Handy–Bessis bounds for a planar rotor in the potential −5 cos φ − 8 cos 2φ + 12 cos 3φ − sin 3φ

A planar rotor has H = n² + V in units of its rotational constant, with V = −5 cos φ − 8 cos 2φ + 12 cos 3φ − sin 3φ and n = −i d/dφ on functions of period 2π. V has a local minimum of −15.0 at φ ≈ 3.12; a local minimum of −12.8 at φ ≈ 0.828; a local minimum of −11.7 at φ ≈ −0.884; a local maximum of −0.937 at φ ≈ −0.0421; a local maximum of 18.7 at φ ≈ −2.04; a local maximum of 19.1 at φ ≈ 2.00. Bound the lowest level, E₀.

Bounds, including derived ones, are rounded outwards (lower ones down, upper ones up). Widths come from the printed numbers.

The lowest state has no node, so cₜ = ∫ψ cos tφ dφ and sₜ = ∫ψ sin tφ dφ are the moments of a positive measure. For a test function h, (H − E)h = R with
  R = −h″ + (−5 cos φ − 8 cos 2φ + 12 cos 3φ − sin 3φ − E)h.
At E = E₀, ∫Rψ dφ = 0. Taking h = cos tφ and sin tφ gives
  6cₜ₊₃ − 4cₜ₊₂ − 2.5cₜ₊₁ + [t² − E]cₜ − 2.5cₜ₋₁ − 4cₜ₋₂ + 6cₜ₋₃ − 0.5sₜ₊₃ + 0.5sₜ₋₃ = 0
  0.5cₜ₊₃ − 0.5cₜ₋₃ + 6sₜ₊₃ − 4sₜ₊₂ − 2.5sₜ₊₁ + [t² − E]sₜ − 2.5sₜ₋₁ − 4sₜ₋₂ + 6sₜ₋₃ = 0
With c₀ = 1, in terms of E, c₁, s₁, c₂, s₂ and c₃,
  s₃ = −E − 5c₁ − 8c₂ + 12c₃
  s₄ = (−5 − 96E − 486c₁ − 2Ec₁ − 120s₁ + 24Es₁ − 749c₂ + 203s₂ + 1144c₃)/145
  c₄ = (60 − 8E + 32c₁ + 24Ec₁ − 10s₁ + 2Es₁ − 147c₂ + 29s₂ + 192c₃)/145
  s₅ = (−2120 − 17852E − 87657c₁ − 384Ec₁ + 17995s₁ + 2288Es₁ − 139168c₂ − 290Ec₂ + 5336s₂ + 3480Es₂ + 211963c₃)/21025
  c₅ = (19640 − 2261E − 16476c₁ + 2288Ec₁ + 2285s₁ + 384Es₁ − 39824c₂ + 3480Ec₂ + 3248s₂ + 290Es₂ + 44984c₃)/21025

Their Toeplitz matrix must be positive. Where that fails, some h has R > 0, which the integral above forbids at E₀. The table has the best bounds found as more moments are used, each with an exactly checked h. Diagonalization guides the search for E. The interval's width is relative to the first excitation energy, E₁ − E₀ ≈ 0.359.

moments up to | matrix size | E₀ | width | seconds
harmonic 4 | 5 | [−14.58, 18.12] | 91 | 0.04
harmonic 6 | 7 | [−10.15, 0.91] | 31 | 0.04
harmonic 8 | 9 | [−8.40, −5.13] | 9.1 | 0.05
harmonic 10 | 11 | [−7.96, −6.24] | 4.8 | 0.09
harmonic 12 | 13 | [−7.43, −7.23] | 0.56 | 0.1
harmonic 14 | 15 | [−7.363, −7.339] | 0.067 | 0.2
harmonic 16 | 17 | [−7.3532, −7.3502] | 0.0084 | 0.2
harmonic 20 | 21 | [−7.351728, −7.351702] | 7.2×10⁻⁵ | 0.4
harmonic 24 | 25 | [−7.35171538, −7.35171525] | 3.6×10⁻⁷ | 0.6

Let E* be the lowest level for V = −5 cos φ − 4 cos 2φ + 12 cos 3φ − sin 3φ. With test functions h,
  R = −h″ + (−5 cos φ − 4 cos 2φ + 12 cos 3φ − sin 3φ − E)h
  6cₜ₊₃ − 2cₜ₊₂ − 2.5cₜ₊₁ + [t² − E]cₜ − 2.5cₜ₋₁ − 2cₜ₋₂ + 6cₜ₋₃ − 0.5sₜ₊₃ + 0.5sₜ₋₃ = 0
  0.5cₜ₊₃ − 0.5cₜ₋₃ + 6sₜ₊₃ − 2sₜ₊₂ − 2.5sₜ₊₁ + [t² − E]sₜ − 2.5sₜ₋₁ − 2sₜ₋₂ + 6sₜ₋₃ = 0
  s₃ = −E − 5c₁ − 4c₂ + 12c₃
  s₄ = (−5 − 48E − 242c₁ − 2Ec₁ − 72s₁ + 24Es₁ − 173c₂ + 203s₂ + 572c₃)/145
  c₄ = (60 − 4E + 4c₁ + 24Ec₁ − 6s₁ + 2Es₁ − 99c₂ + 29s₂ + 96c₃)/145
Moments up to harmonic 24 put E* in [−7.079018984, −7.079018928], and E* − E₀ in [0.272696266, 0.272696452].